Delsarte–Yudin and Cohn–Woo three-point bounds for 9 particles on the sphere S² with the logarithmic repulsion −ln r

N = 9 classical particles lie on the unit sphere in ℝ³, and r is the chord between two. The energy E sums −ln r over all 36 pairs, and E₀ is its minimum.

Bounds are rounded outwards (lower ones down, upper ones up). The percentages that pairs and triples leave or close come from the printed bounds.

With t = x·y = 1 − r²/2, a pair has f(t) = −½ ln(2 − 2t). The zonal polynomials of S² are P₁ = t, P₂ = (3t² − 1)/2, P₃ = (5t³ − 3t)/2, P₄ = (35t⁴ − 30t² + 3)/8, … By the addition theorem, each structure factor S_k = 1 + (2/9) Σ_pairs P_k(t) is a sum of squares. For h = Σ c_k P_k,
E = 40.5 c₀ − 4.5 h(1) + Σ_pairs (f − h) + 4.5 Σ_(k≥1) c_k S_k,
so E₀ ≥ 40.5 c₀ − 4.5 h(1) if h ≤ f and c₁, c₂, … ≥ 0.

Where should h touch f? The uniform moments are ⟨t^j⟩ = 0, 1/3, 0, 1/5, … If S₁ to S_m vanished, a particle's 8 partners would have Σ t^j = 9⟨t^j⟩ − 1 = −1, 2, −1, 4/5, … up to j = m. Rule m, the Gauss or Radau quadrature for these sums, puts w partners at each root t of a polynomial. As f's derivatives are nonnegative, its Hermite interpolant there is an h ≤ f. Each has c_k ≥ 0, and proves E₀ ≥ 4.5 Σ w f. The last column is the rule's own 1 + Σ w P_(m+1)(t), which no real configuration can make negative. All entries are calculated from the unrounded t and w.
m | polynomial | t (w) | f(t) | lower bound | S_(m+1)
1 | 8t + 1 | −1/8 (8) | −0.4055 | −14.60 | −2.8
2 | (t + 1)(7t − 1) | −1 (1.88), 1/7 (6.13) | −0.6931, −0.2695 | −13.277 | −2.1
3 | 5t² + 2t − 1 | −0.690 (3.39), 0.290 (4.61) | −0.6089, −0.1754 | −12.9230 | 0
The rule for m = 4 is the same. Rule 3 has S₅ = 3.8, S₆ = 1.2, S₇ = −0.71, S₈ = 1.0, S₉ = 0.57. Imposing S_k ≥ 0 up to k = 16 gives −12.9094.

For an explicit h of degree 3, round the nodes to −0.7, −0.7, 0.3, 0.3 (doubled where h is tangent). Calculated unrounded and shown to 5 decimals, f's divided differences are
order 0: −0.61189, −0.61189, −0.16824, −0.16824
order 1: 0.29412, 0.44365, 0.71429
order 2: 0.14953, 0.27063
order 3: 0.1211
h = −0.61189 + 0.29412(t + 0.7) + 0.14953(t + 0.7)² + 0.1211(t + 0.7)²(t − 0.3)
= −0.35054 + 0.51194t + 0.28274t² + 0.1211t³
= −0.25629 + 0.5846 P₁ + 0.1885 P₂ + 0.04844 P₃.
Here f − h = (t + 0.7)²(t − 0.3)² f⁽⁴⁾(ξ)/24 ≥ 0, h(1) = 0.56525 and E₀ ≥ −12.924.

Could real particles follow rule 3? Call its shells A, B. The polynomials ℓ_a = Σ ℓ_ak P_k that are 1 on shell a and 0 on the others are 0.2959 − 1.0206 P₁, 0.7041 + 1.0206 P₁. Sums of their products would be uniform averages, so a pair in shell c, at t, would carry 9 Σ ℓ_ak ℓ_bk P_k(t)/n_k − ℓ_a(1)δ_bc − ℓ_b(1)δ_ac triangles with the other sides a and b, where n_k = 1, 3 counts harmonics. The table uses the unrounded t and ℓ.
ab on c | Gram determinant | count
AA on A | −1.085 | 0.081
AB on A | 0.24 | 2.306
BB on A | 0.24 | 2.306
AA on B | 0.24 | 1.694
AB on B | 0.24 | 1.694
BB on B | 0.797 | 1.919
The count is positive, although a negative determinant forbids the triangle, for AA on A. About one particle, each of its B partners would see others at azimuthal cosines −0.845 (×1.694), 0.225 (×1.919), so (from the unrounded values) their structure factors on S¹ would start 0, 0, 0, 1.11, 4.35, −1.04, first negative at k = 6.

For three distinct particles x, y, z let u = x·y, v = x·z, p = y·z − uv and q = (1 − u²)(1 − v²). The zonal polynomials of the azimuths about x become Q₀ = 1, Q₁ = p, Q₂ = 2p² − q, Q₃ = 4p³ − 3pq, Q₄ = 8p⁴ − 8p²q + q², Q₅ = 16p⁵ − 20p³q + 5pq², … Averaged over triples, M_k[i, j] = 7⟨u^i v^j Q_k⟩ + ⟨u^(i+j) (1 − u²)^k⟩ is positive semidefinite, by the same addition theorem, and the Gram determinant requires q ≥ p². A semidefinite program adds this up to total degree D, and interval arithmetic verifies its bound.
D | moments | nearest shells t (w) with w > 0.06, uncertified | lower bound | seconds
6 | 22 | −0.74 (2.6), −0.42 (1), 0.3 (4.4) | no gain | 0.2
8 | 40 | −0.74 (2.6), −0.45 (0.8), −0.18 (0.2), 0.31 (4.3) | −12.9078 | 0.2
10 | 66 | −0.74 (2.5), −0.54 (0.8), 0.05 (1.1), 0.33 (3.6) | −12.89320 | 0.6
12 | 101 | …, −0.56 (0.8), −0.21 (0.3), 0.1 (1), 0.32 (3.2), 0.42 (0.4) | −12.88909 | 0.98
14 | 146 | …, −0.69 (1.6), −0.45 (0.5), 0.01 (0.7), 0.26 (1.8), 0.37 (2.1) | −12.888447 | 7.3
16 | 203 | …, −0.51 (0.7), −0.12 (0.2), 0.1 (0.9), 0.3 (2), 0.37 (1.7) | −12.888031 | 23

The best of 1000 numerical descents has, numerically, the point group D3h and 2 kinds of site (6 + 3). Its pairs lie at t = −0.747 (×6), −0.711 (×6), −1/2 (×3), 0.011 (×3), 0.242 (×6), 0.356 (×12), where f = −0.6256, −0.6151, −0.5493, −0.3409, −0.2083, −0.1269 (at the unrounded t). Its verified energy gives −12.888031 ≤ E₀ ≤ −12.887752. Random positions average −6.953, so the correlation energy (the amount that the upper bound saves) is 5.935. Pairs alone leave 0.36% of the correlation energy. Triples close 0% of that at D = 6, 7.4% at D = 8, 74.8% at D = 10, 93.8% at D = 12, 96.8% at D = 14 and 98.7% at D = 16, leaving 0.0047%.

At D = 10 the gain over pairs (uncertified) falls to 28% without q ≥ p², 28% without M₁, 25% without M₂ and 87% without M₄. It stays above 95% without any one of M₀, M₃ and M₅. At D = 16, S₁ to S₇ are 0, 0.00039, 0.042, 0.22, 3.3, 1.0, 0.026 in the relaxed optimum (where 0 means under 10⁻⁴) and 0, 0.00029, 0.049, 0.20, 3.3, 1.1, 0.014 in the trial. On the trial, the certificate's slack comes from M₁ (43%), M₂ (21%), penalized triangles (15%), M₇ (10%) and smaller terms (11%). No pair's slack can exceed the gap, so interval bounds on it show that a ground state has every r ≥ 0.54.